Bound states of a network with seven attractive vertices and two leads

The wires are AB, AD, BC, BE, CE, DH, FG, FH of length 1; CF, GH of length 2. Half-infinite leads start at D and H. A continuous ψ has the energy ∫ψ′² + Σαψ(vertex)², with α = −3/2 at B, E and F; α = −1 at A; α = −1/2 at D, G and H; α = 0 at C. Count the levels λ = −κ² below the continuum, and bound them.

Bounds on λ and κ are rounded outwards (lower ones down, upper ones up), and for the supersolution κ coth κℓ is rounded down and κ/sinh κℓ up. Percentages and factors come from the printed bounds, and are rounded up.

For given vertex values, named after the vertices, the least energy is approached with ψ linear on the wires and nearly constant on the leads:

A² + 3B²/2 + 5C²/2 + 3D²/2 + E²/2 + F² + G² + 2H² − 2AB − 2AD − 2BC − 2BE − 2CE − CF − 2DH − 2FG − 2FH − GH
= (A − B − D)² + (1/2)(D − 2B − 2H)² + (1/2)(E − 2B − 2C)² − (7/2)(B + 6C/7 + 4H/7)² + (43/14)(C − 7F/43 + 24H/43)² + (79/86)(F − 86G/79 − 62H/79)² − (7/79)(G + 29H/2)² + (73/4)H².

With two negative squares, there are exactly two negative levels.

Cutting every wire at its midpoint lowers all levels, and forcing ψ = 0 at a vertex's neighbours raises the lowest. Either way, each attractive vertex is left at the centre of a star, whose κ solves one equation.

vertex | cut star | pinned star
A | κ[2 tanh(κ/2)] = 1, κ ≤ 1.044 | unbound: Σ1/ℓ = 2 ≥ 1
B | κ[3 tanh(κ/2)] = 3/2, κ ≤ 1.044 | unbound: Σ1/ℓ = 3 ≥ 3/2
D | κ[1 + 2 tanh(κ/2)] = 1/2, κ ≤ 0.367 | unbound: Σ1/ℓ = 2 ≥ 1/2
E | κ[2 tanh(κ/2)] = 3/2, κ ≤ 1.307 | unbound: Σ1/ℓ = 2 ≥ 3/2
F | κ[2 tanh(κ/2) + tanh(κ)] = 3/2, κ ≤ 0.935 | unbound: Σ1/ℓ = 5/2 ≥ 3/2
G | κ[tanh(κ/2) + tanh(κ)] = 1/2, κ ≤ 0.602 | unbound: Σ1/ℓ = 3/2 ≥ 1/2
H | κ[1 + 2 tanh(κ/2) + tanh(κ)] = 1/2, κ ≤ 0.311 | unbound: Σ1/ℓ = 5/2 ≥ 1/2

So λ₁ ≥ −1.71. No pinned star binds, though the network does.

For given vertex values, the least energy plus κ²∫ψ² is a quadratic form. Its matrix Q has the diagonal α + κ×(leads) + Σκ coth κℓ and the off-diagonals −κ/sinh κℓ. At κ = 0.93, (κ coth κℓ, κ/sinh κℓ) is (1.272, 0.870) for ℓ = 1; (0.976, 0.297) for ℓ = 2. Rounded down and applied to (29, 41, 25, 10, 55, 8, 5, 5), Q gives

A: 1.544×29 − 0.870×(41 + 10) = 0.406
B: 2.316×41 − 0.870×(29 + 25 + 55) = 0.126
C: 3.520×25 − 0.870×(41 + 55) − 0.297×8 = 2.104
D: 2.974×10 − 0.870×(29 + 5) = 0.16
E: 1.044×55 − 0.870×(41 + 25) = 0
F: 2.020×8 − 0.297×25 − 0.870×(5 + 5) = 0.035
G: 1.748×5 − 0.870×8 − 0.297×5 = 0.295
H: 3.950×5 − 0.870×(10 + 8) − 0.297×5 = 2.605

Such a positive vector with no negative row (a supersolution) makes Q positive semidefinite, so λ₁ ≥ −0.8649. In general Q has one negative pivot for each level below −κ². Take the pivots from A to H.

At κ = 0.922 they are 1.54, 1.81, 3.09, 2.31, 0.030, 1.43, 1.21, 0.501, and at 0.921 the negative one is H's −0.10, so −0.8501 ≤ λ₁ ≤ −0.8482.
At κ = 0.539 they are 1.19, 1.02, 1.98, 0.639, −4.87, 1.35, 0.603, 0.0049, and at 0.538 the negative ones are E's −4.9 and H's −0.0085, so −0.2906 ≤ λ₂ ≤ −0.2894.

Against those upper bounds, κ² of the deepest cut stars overstates the binding energies by at most a factor of 2.1 and a factor of 3.8, and the supersolution, with κ set just above the numerical ground state's, overstates the first by at most 2.0%.

With R the inverse of the zero-energy form's matrix, changing one α by −1/Rᵥᵥ makes that form singular, and a level passes through zero.

vertex | α | Rᵥᵥ | the count becomes
A | −1 | 3.935 | 3 for α < about −1.25
B | −3/2 | −34/511 | 1 for α ≥ 230/17 ≈ 13.5
C | 0 | 36/73 | 3 for α < −73/36 ≈ −2.03
D | −1/2 | 1446/511 | 3 for α < −617/723 ≈ −0.853
E | −3/2 | 550/511 | 3 for α < −668/275 ≈ −2.43
F | −3/2 | 22/511 | 3 for α < −272/11 ≈ −24.7
G | −1/2 | 120/511 | 3 for α < −571/120 ≈ −4.76
H | −1/2 | 4/73 | 3 for α < −75/4